Bounding H² instead of H: a cluster–Ising model on an open chain of three sites

Each site has a spin ½ with Pauli matrices X, Y, Z, and a string is a product of these. Enclose the lowest eigenvalue E₀ of
  (a) H = −X₁Z₂ − Z₁X₂Z₃ − 3Z₂X₃ − Z₁Z₂ − 2Z₂Z₃
  (b) H = −2X₁Z₂ − 2Z₁X₂Z₃ − 2Z₂X₃ + 3Z₁Z₂ + 3Z₂Z₃
  (c) H = −4X₁Z₂ − 3Z₁X₂Z₃ − 4Z₂X₃ − 2X₁X₂ − 2X₂X₃

Bounds, including intermediate ones, are rounded outwards (lower ones down, upper ones up). Percentages come from the rounded numbers as printed.

(a) A sum Σ aP of mutually anticommuting strings squares to Σ a², so it is at least −√(Σ a²). Splitting the terms into such groups,
  −Z₁Z₂ − Z₁X₂Z₃ ≥ −√(1 + 1) = −√2
  −3Z₂X₃ − 2Z₂Z₃ ≥ −√(9 + 4) = −√13
  −X₁Z₂ ≥ −1
and E₀ ≥ −1 − √2 − √13 ≥ −6.0198.

In H², only commuting pairs leave cross terms:
  2(−X₁Z₂)(−Z₁X₂Z₃) = 2Y₁Y₂Z₃
  2(−X₁Z₂)(−3Z₂X₃) = 6X₁X₃
  2(−X₁Z₂)(−2Z₂Z₃) = 4X₁Z₃
  2(−Z₁X₂Z₃)(−3Z₂X₃) = 6Z₁Y₂Y₃
  2(−3Z₂X₃)(−Z₁Z₂) = 6Z₁X₃
  2(−Z₁Z₂)(−2Z₂Z₃) = 4Z₁Z₃
So H² = 16 + 2Y₁Y₂Z₃ + 6X₁X₃ + 4X₁Z₃ + 6Z₁Y₂Y₃ + 6Z₁X₃ + 4Z₁Z₃.

Grouping again,
  6X₁X₃ + 4X₁Z₃ ≤ √(36 + 16) = 2√13
  6Z₁X₃ + 4Z₁Z₃ + 6Z₁Y₂Y₃ ≤ √(36 + 16 + 36) = 2√22
  2Y₁Y₂Z₃ ≤ 2
Thus H² ≤ 18 + 2√13 + 2√22 and E₀ ≥ −5.8815.

Squaring once more helps. B = H² − 16 has B² = 144 + 24Z₁Y₂Y₃ + 24X₁X₃ − 24X₁Y₂Y₃ + 72Y₁Y₂Z₃ − 48Y₁Y₂X₃, where
  −48Y₁Y₂X₃ + 72Y₁Y₂Z₃ ≤ √(2304 + 5184) = 24√13
  −24X₁Y₂Y₃ + 24Z₁Y₂Y₃ ≤ √(576 + 576) = 24√2
  24X₁X₃ ≤ 24
so B ≤ 16.9846 and E₀ ≥ −5.7433.

For an upper bound, take the state (unnormalized, with Z = 1 on ↑):
  5|↑↑↑⟩ + 3|↑↑↓⟩ + 2|↑↓↑⟩ − 3|↑↓↓⟩ + 3|↓↑↑⟩ + 2|↓↑↓⟩ − 3|↓↓↑⟩ + 5|↓↓↓⟩ on sites 1, 2 and 3, with ⟨X₁Z₂⟩ = ⟨Z₂X₃⟩ = 42/47, ⟨Z₁Z₂⟩ = ⟨Z₂Z₃⟩ = 21/47, ⟨Z₁X₂Z₃⟩ = 38/47
This gives ⟨H⟩ = −42/47 − 38/47 − 3·(42/47) − 21/47 − 2·(21/47) = −269/47 ≤ −5.7234.

Hence −5.7433 ≤ E₀ ≤ −5.7234, a gap of 0.35% of the trial energy's depth below the spectrum's mean (at 0). Numerically (uncertified) E₀ ≈ −5.7249, so the lower bound has 92% of the slack.

(b) Grouping the terms,
  3Z₁Z₂ − 2Z₁X₂Z₃ ≥ −√(9 + 4) = −√13
  −2Z₂X₃ + 3Z₂Z₃ ≥ −√(4 + 9) = −√13
  −2X₁Z₂ ≥ −2
and E₀ ≥ −2 − 2√13 ≥ −9.2112.

The cross terms are
  2(−2X₁Z₂)(−2Z₁X₂Z₃) = 8Y₁Y₂Z₃
  2(−2X₁Z₂)(−2Z₂X₃) = 8X₁X₃
  2(−2X₁Z₂)(3Z₂Z₃) = −12X₁Z₃
  2(−2Z₁X₂Z₃)(−2Z₂X₃) = 8Z₁Y₂Y₃
  2(−2Z₂X₃)(3Z₁Z₂) = −12Z₁X₃
  2(3Z₁Z₂)(3Z₂Z₃) = 18Z₁Z₃
So H² = 30 + 8Y₁Y₂Z₃ + 8X₁X₃ − 12X₁Z₃ + 8Z₁Y₂Y₃ − 12Z₁X₃ + 18Z₁Z₃.

Grouping again,
  −12Z₁X₃ + 18Z₁Z₃ + 8Z₁Y₂Y₃ ≤ √(144 + 324 + 64) = 2√133
  −12X₁Z₃ + 8Y₁Y₂Z₃ ≤ √(144 + 64) = 4√13
  8X₁X₃ ≤ 8
Thus H² ≤ 38 + 4√13 + 2√133 and E₀ ≥ −8.6884.

Squaring once more helps. B = H² − 30 has B² = 804 + 128Z₁Y₂Y₃ + 128X₁X₃ + 192X₁Y₂Y₃ + 128Y₁Y₂Z₃ + 192Y₁Y₂X₃, where
  192Y₁Y₂X₃ + 128Y₁Y₂Z₃ ≤ √(36864 + 16384) = 64√13
  192X₁Y₂Y₃ + 128Z₁Y₂Y₃ ≤ √(36864 + 16384) = 64√13
  128X₁X₃ ≤ 128
so B ≤ 37.3298 and E₀ ≥ −8.2055.

For an upper bound, take the state:
  2|↑↑↑⟩ + 3|↑↑↓⟩ + 7|↑↓↑⟩ − 3|↑↓↓⟩ + 3|↓↑↑⟩ + 7|↓↑↓⟩ − 3|↓↓↑⟩ + 2|↓↓↓⟩ on sites 1, 2 and 3, with ⟨X₁Z₂⟩ = ⟨Z₂X₃⟩ = 54/71, ⟨Z₁Z₂⟩ = ⟨Z₂Z₃⟩ = −45/71, ⟨Z₁X₂Z₃⟩ = 46/71
This gives ⟨H⟩ = −2·(54/71) − 2·(46/71) − 2·(54/71) + 3·(−45/71) + 3·(−45/71) = −578/71 ≤ −8.1408.

Hence −8.2055 ≤ E₀ ≤ −8.1408, a gap of 0.79% of the trial energy's depth below the spectrum's mean (at 0). Numerically E₀ ≈ −8.1491, so the lower bound has 87% of the slack.

(c) Grouping the terms,
  −2X₁X₂ − 4X₁Z₂ ≥ −√(4 + 16) = −2√5
  −2X₂X₃ − 4Z₂X₃ ≥ −√(4 + 16) = −2√5
  −3Z₁X₂Z₃ ≥ −3
and E₀ ≥ −3 − 4√5 ≥ −11.9443.

The cross terms are
  2(−4X₁Z₂)(−3Z₁X₂Z₃) = 24Y₁Y₂Z₃
  2(−4X₁Z₂)(−4Z₂X₃) = 32X₁X₃
  2(−3Z₁X₂Z₃)(−4Z₂X₃) = 24Z₁Y₂Y₃
  2(−2X₁X₂)(−2X₂X₃) = 8X₁X₃
So H² = 49 + 24Y₁Y₂Z₃ + 40X₁X₃ + 24Z₁Y₂Y₃.

Grouping again,
  40X₁X₃ + 24Y₁Y₂Z₃ + 24Z₁Y₂Y₃ ≤ 88 (term by term)
Thus H² ≤ 137 and E₀ ≥ −√137 ≥ −11.7047.

For an upper bound, take the state:
  2|↑↑↑⟩ + 3|↑↑↓⟩ + 3|↑↓↑⟩ − 2|↑↓↓⟩ + 3|↓↑↑⟩ + 2|↓↑↓⟩ − 2|↓↓↑⟩ + 3|↓↓↓⟩ on sites 1, 2 and 3, with ⟨X₁X₂⟩ = ⟨X₂X₃⟩ = 5/13, ⟨X₁Z₂⟩ = ⟨Z₂X₃⟩ = ⟨Z₁X₂Z₃⟩ = 12/13
This gives ⟨H⟩ = −4·(12/13) − 3·(12/13) − 4·(12/13) − 2·(5/13) − 2·(5/13) = −152/13 ≤ −11.6923.

Hence −11.7047 ≤ E₀ ≤ −11.6923, a gap of 0.11% of the trial energy's depth below the spectrum's mean (at 0). Numerically E₀ ≈ −11.7047, so the upper bound has all of the slack.